Effective mass along ∇y from the ground state's density, in a rectangular lattice with plane group p2mm

In the infinite continuum, H = −∇² + (∇²√ρ)/√ρ has ground state √ρ, where

ρ = 1 − 0.15 C₁ − 0.6 C₂
C₁ = cos x
C₂ = cos x cos y

The coordinates are the phases of the reciprocal basis vectors, in which ∇² = ∂x² + 2∂y². For small k along ∇y the lowest band is φ|k|². Bound φ = m/m*, which is also a mean-field condensate's superfluid fraction at this density.

Bounds are rounded outwards (lower ones down, upper ones up). Percentages come from the printed numbers.

For periodic u, the state √ρ exp(iκ(y + u)) has energy κ²J, where J = ⟨ρ|∇(y + u)|²⟩ is a mean over the cell. The best u is exact to order κ², so φ = min J/2. Term by term, 0.25 ≤ ρ ≤ 1.75, so φ ≥ 0.25. By Cauchy–Schwarz, any conserved current also gives a lower bound. A uniform one gives φ ≥ 1/⟨1/ρ⟩ ≥ 0.87, and straight streamlines (Leggett) the mean of each line's harmonic mean, φ ≥ 0.90. At fixed y, ρ averages to 1, so no u(y) improves on φ ≤ 1.

Any u has a residual r = ∇·ρ∇(y + u), and correcting it would lower J by exactly ⟨r (−∇·ρ∇)⁻¹ r⟩. Replacing ρ there by its extremes puts the minimum between J − R/0.25 and J − R/1.75, where R = ⟨r (−∇²)⁻¹ r⟩. These five waves are needed, with −∇²f = tf:

wave | t | mean square
f₁ = cos x sin y | 3 | 1/4
f₂ = sin y | 2 | 1/2
f₃ = cos 2x sin y | 6 | 1/4
f₄ = sin 2y | 8 | 1/2
f₅ = cos 2x sin 2y | 12 | 1/4

∇y·∇C₁ = 0 and ∇y·∇C₂ = −2 f₁. So u = 0 has r = 1.2 f₁ and R = 1.2²×(1/4)/3 ≈ 0.1200, giving 0.760 ≤ φ ≤ 0.966, which gains nothing from below. Next vary u in f₁.

−∇·(C₁∇f₁) = f₂ + 2 f₃
−∇·(C₂∇f₁) = f₄ + (3/2) f₅

With coefficient c₁, J = 2 − 0.6 c₁ + 0.75 c₁². Near its minimum, u = 0.4 f₁ has J ≈ 1.8800 and
r = 0.06 f₂ + 0.12 f₃ + 0.24 f₄ + 0.36 f₅.
Then R ≈ 0.00780 (46% from f₄, 35% from f₅, 12% from f₂ and the rest from f₃), so 0.924 ≤ φ ≤ 0.938. The best u has the symmetry of ∇y·∇ρ, and all such waves up to a cutoff give:

symmetrized waves in u | J/2 ≤ | φ ≥ | φ ≤ | width/(1 − φ) | time
2 with t ≤ 3 | 0.940 | 0.925 | 0.938 | 20% | 0.9 ms
5 with t ≤ 9 | 0.9373 | 0.9305 | 0.9363 | 8.9% | 0.8 ms
11 with t ≤ 19 | 0.93524 | 0.93486 | 0.93519 | 0.51% | 0.7 ms
25 with t ≤ 48 | 0.935102 | 0.935080 | 0.935099 | 0.029% | 1 ms
57 with t ≤ 102 | 0.93509326 | 0.93509303 | 0.93509323 | 0.00031% | 2 ms

So 1.06941208 ≤ m*/m ≤ 1.06941232. Second order in ρ − 1 gives 1 − 0.1200/2, which is provably too high, by about 7.6% of 1 − φ. Along ∇x, φ lies in [0.9556, 0.9557], so that direction is lighter.

Changing the modulation gives:

ρ | second order | certified φ
1 − 0.075 C₁ − 0.3 C₂ | 0.9850 | [0.9847, 0.9848]
1 − 0.6 C₂ | 0.9400 | [0.9363, 0.9364]
1 − 0.15 C₁ | 1 | 1